Bosons with attraction between neighbours on the kagome lattice at filling 1

Each site of the infinite kagome lattice (corner-sharing triangles) holds any number of bosons, n = b†b. A site has 4 neighbours.
H = −Σ_⟨ij⟩ K_ij − (1/8) Σ_⟨ij⟩ n_i n_j + Σ u_i, with K_ij = b_i†b_j + h.c. and u = 2n(n − 1).
Bound e, the lowest energy per site at mean density ⟨n⟩ = 1.

Bounds and percentage ranges are rounded outwards (lower ends down, upper ends up). Gaps and other percentages come from the printed numbers.

Anderson's bound writes H as a sum of overlapping cluster Hamiltonians h, each at least its lowest level. A chemical potential handles the density: replacing u by v = u + n shifts e by 1. Each h conserves N = Σ n, so small N can be diagonalized (levels at or near the minimum are rounded down, to certified floors). For the tail of large N, h is bounded by a sum of one-site floors, since ±K_ij ≤ n_i + n_j, and 2n_i n_j ≤ n_i² + n_j².
A bond has h = −K₁₂ − (1/8)n₁n₂ + ¼(v₁ + v₂). On |1, 1⟩, |2, 0⟩ (symmetrized) it is [3/8, −2; −2, 3/2]. For N = 0…4 the lowest levels are 0, −0.75, −1.1401, −1.116, −0.675. For whole n the floor is 0.4375n² − 1.25n ≥ n − 2.8125 on each end, so h ≥ N − 5.625, which is at least −0.625 from N = 5 on. So e ≥ −1 + 2 × (−1.1401) ≥ −3.281.

For the star of bonds around a site, let h be 0.58u + 0.65n at the centre, plus the mean of 0.42u + 1.1n − 2K − 0.25n n_centre over its 4 neighbours. For N = 0…10 the lowest levels are 0, −0.555, −0.891, −1.097, −1.1978, −1.1987, −1.102, −0.908, −0.618, −0.233, 0.247. For whole n the floor is 1.035n² − 2.51n ≥ 0.46n − 1.935 on the centre and 0.17875n² − 0.435n ≥ 0.46n − 1.07625 on each of 4 tips, so h ≥ 0.46N − 6.24, which is at least −1.18 from N = 11 on. The stars add up to H with u replaced by u + 1.75n, so e ≥ −1.75 − 1.1987 ≥ −2.949.

Trial states bound e from above. The best Gutzwiller product of one-site states that was found has probabilities P(0), P(1), … ≈ 0.262, 0.506, 0.202, 0.028, 0.002, <0.001, … with |⟨b⟩| = 0.96. From its unrounded amplitudes, on-site energy 1.181, neighbours' interaction −0.25 and hopping −3.688 give e ≤ −2.757. Products of clusters of 2 sites, holding 1/4 of the bonds, give −2.766. Those of 3 sites, holding 1/2 of the bonds, give −2.780.

In the table, a cluster's bonds first have equal weights within a class, each with its share of its ends. Then each u, n, K_ij and n_i n_j gets its own weight. The chemical potential is optimized for every entry. Sectors up to the listed N are certified one by one, on symmetric states, which hold the lowest level by Perron–Frobenius. A double star is a bond and every bond that touches it. A star's rim is the bonds among its tips. 'With all neighbours' adds every adjacent site, and all bonds among them. Gaps from the reweighted bounds to −2.780 are relative to T = 3.69, the size of the hopping energy in the cluster product.
clusters | sites | N ≤ | states in the largest sector | e ≥ (equal) | e ≥ (reweighted) | gap | seconds
bonds | 2 | 24 | 13 | −3.281 | −3.281 | 14% | 0.09
triangles | 3 | 8 | 10 | −3.089 | −3.089 | 8.4% | 0.05
stars | 5 | 13 | 194 | −2.953 | −2.949 | 4.6% | 0.3
stars with their rims | 5 | 13 | 386 | −2.966 | −2.949 | 4.6% | 0.6
double stars | 7 | 17 | 16597 | −2.911 | −2.902 | 3.3% | 5
bonds with all neighbours | 7 | 17 | 16597 | −2.926 | −2.902 | 3.3% | 3

Once averaged over the lattice's symmetries, a state has the same ⟨n⟩, ⟨u⟩ and ⟨K⟩ throughout each class, and reweighting exploits that. The optimum of the equally weighted bonds with all neighbours has these uncertified averages:
part | averages | its best share of the class's u or K
α: 2 sites of degree 4 | ⟨n⟩ = 1.00, ⟨u⟩ = 1.064 | 0.72
β: 1 site of degree 2 | ⟨n⟩ = 0.99, ⟨u⟩ = 0.996 | 0.10
γ: 4 sites of degree 2 | ⟨n⟩ = 1.00, ⟨u⟩ = 0.999 | 0.18
1 bond α–α | ⟨K⟩ = 1.82 | 0.36
2 bonds α–β | ⟨K⟩ = 1.85 | 0.20
4 bonds α–γ | ⟨K⟩ = 1.87 | 0.44
2 bonds γ–γ | ⟨K⟩ = 1.90 | <0.01
After reweighting, ⟨u⟩ = 1.055 on sites and ⟨K⟩ = 1.87 on bonds. Leaving the weights of n, of u or of the bonds unoptimized gives −2.903, −2.916 or −2.924. With all weights free, also making equivalent sites agree on every P(n) up to n = 4 adds nothing visible. At the reweighted optimum (−2.902) the 7-site cluster has N = 7, and P(n) ≈ 0.242, 0.537, 0.200, 0.020, 0.001, <0.001, … on a site of degree 4, against 0.257, 0.514, 0.202, 0.026, 0.001, <0.001, … in the cluster product. Thus −2.902 ≤ e ≤ −2.780, and the Gutzwiller bound is too high by 0.62% to 4.0% of T.

With the hopping scaled by s, using reweighted stars with their rims:
s | e ≥ | Gutzwiller e ≤ | its largest |⟨b⟩|
1/4 | −0.460 | −0.332 | 0.67
1/2 | −1.157 | −1.005 | 0.89
3/4 | −2.026 | −1.852 | 0.94
5/4 | −3.897 | −3.690 | 0.97
3/2 | −4.860 | −4.641 | 0.98
2 | −6.808 | −6.571 | 0.99
As e is concave in s, the true hopping energy at s = 1 is at least (−6.808 + 2.78)/1 = −4.028 and at most (−2.78 + 1.157)/0.5 = −3.246.